The one-dimensional soft-Coulomb model of O⁴⁺

Four electrons on a continuous line repel by w(r) = 1/√(r² + 0.5625), in atomic units. A nucleus of charge 8 attracts each with v(x) = −8/√(x² + 0.5625). E is the lowest singlet, and E′ the lowest triplet.

Bounds, including those on v, orbital energies and Onsager's cost, are rounded outwards (lower ones down, upper ones up). Gaps and the percentage recovered come from the printed numbers.

Cutting the line at ±7 with Neumann conditions can only lower E, and v ≥ −1.137 outside. With one, two, three or four electrons out there, their repulsion dropped and the rest bounded as below, the energy is at least −20.914 − 1.137 = −22.051, −16.640 − 2 × 1.137 = −18.914, −8.879 − 3 × 1.137 = −12.290 or −4 × 1.137 = −4.548. So a lower bound for |x| < 7 holds on the whole line, up to −22.051.

At the nucleus, v(0) = −32/3. Inside the cuts, orbitals 1 to 8 have energies of at least −8.879, −6.011, −4.248, −3.120, −2.371, −1.856, −1.502, −1.269. Dropping w gives E ≥ −2 × 8.879 − 2 × 6.011 = −29.780.

Onsager: w is positive definite, so the four electrons with countercharge 3.1 at 0 have energy ≥ 0, self-terms included. In place of their repulsion, v becomes −4.9/√(x² + 0.5625), at a cost of ½(4 + 3.1²)w(0) ≤ 9.074. The new levels inside the cuts give E ≥ −2 × 5.198 − 2 × 3.178 − 9.074 = −25.826, recovering 73% of w's effect (about 5.44).

A preliminary trial state gives E ≤ −24.33. Bazley's inequality w ≥ P[P(w + c)⁻¹P]⁻¹P − c holds for any projection P and shift c > 0. If P keeps the orbital products with energy under the cutoff −24.33 + 6c, all others stay at or above −24.33, and a finite matrix gives the bound. Projected singly, the pairs in the orbitals (1,1,2,2), even or odd under exchange, would trade means for harmonic means:
pair | number | ⟨w⟩ | 1/⟨1/(w + 0.15)⟩ − 0.15
(1,1) even | 1 | 1.124 | 1.086
(1,2) odd | 3 | 0.946 − 0.113 ≈ 0.833 | 0.786
(1,2) even | 1 | 0.946 + 0.113 ≈ 1.059 | 1.002
(2,2) even | 1 | 0.891 | 0.787
First order is about −29.780 + 1.124 + 3 × 0.833 + 1.059 + 0.891 ≈ −24.207. The cutoff −23.43 keeps 19 singlets and gives −24.396. The best trial state's main configurations in the first eight orbitals have these uncertified weights.
orbitals | energy | in that matrix's lowest state | in the best trial state (hard-wall orbitals)
(1,1,2,2) | −2 × 8.879 − 2 × 6.011 = −29.780 | 0.9589 | 0.9539
(1,1,2,4) | −2 × 8.879 − 6.011 − 3.120 = −26.889 | 0.0311 | 0.0341
(1,2,2,3) | −8.879 − 2 × 6.011 − 4.248 = −25.149 | 0.0053 | 0.0065
(1,1,3,3) | −2 × 8.879 − 2 × 4.248 = −26.254 | 0.0033 | 0.0034
(1,1,2,6) | −2 × 8.879 − 6.011 − 1.856 = −25.625 | 0.0010 | 0.0011
(1,1,2,8) | −2 × 8.879 − 6.011 − 1.269 = −25.038 | 0.0002 | 0.0003
(1,2,2,5) | −8.879 − 2 × 6.011 − 2.371 = −23.272 | left out | 0.0002
all others | – | 0.0002 | 0.0005

Rayleigh–Ritz with walls at ±7 gives upper bounds, and gaps are relative to w's effect, 5.44.
c | cutoff | Neumann states | lower | upper | gap | time
0.15 | −23.43 | 19 | −24.396 | −24.336 | 1.1% | 40 ms
0.5 | −21.33 | 50 | −24.363 | −24.338 | 0.46% | 60 ms
1 | −18.33 | 155 | −24.3470 | −24.3396 | 0.14% | 0.098 s
2 | −12.33 | 909 | −24.3415 | −24.3402 | 0.024% | 0.50 s
With fewer states, Neumann cuts at ±1 give −25.991 inside but only −29.992 outside, and walls there give −18.778. Neumann cuts at ±3 give −24.348 inside and −23.502 outside, and walls there give −24.334. Altogether −24.3415 ≤ E ≤ −24.3402.

The same method encloses the other state.
state | bound without w (inside the cuts) | main orbitals and weight | lower | upper | minus E
lowest triplet | −28.017 | (1,1,2,3), 92% | −23.1834 | −23.1822 | [1.1568, 1.1593]

Heavier nuclei give:
nuclear charge | E | E′ − E
9 | [−28.5608, −28.5593] | [1.3830, 1.3876]
10 | [−32.8471, −32.8454] | [1.6014, 1.6065]
12 | [−41.5794, −41.5774] | [2.0156, 2.0196]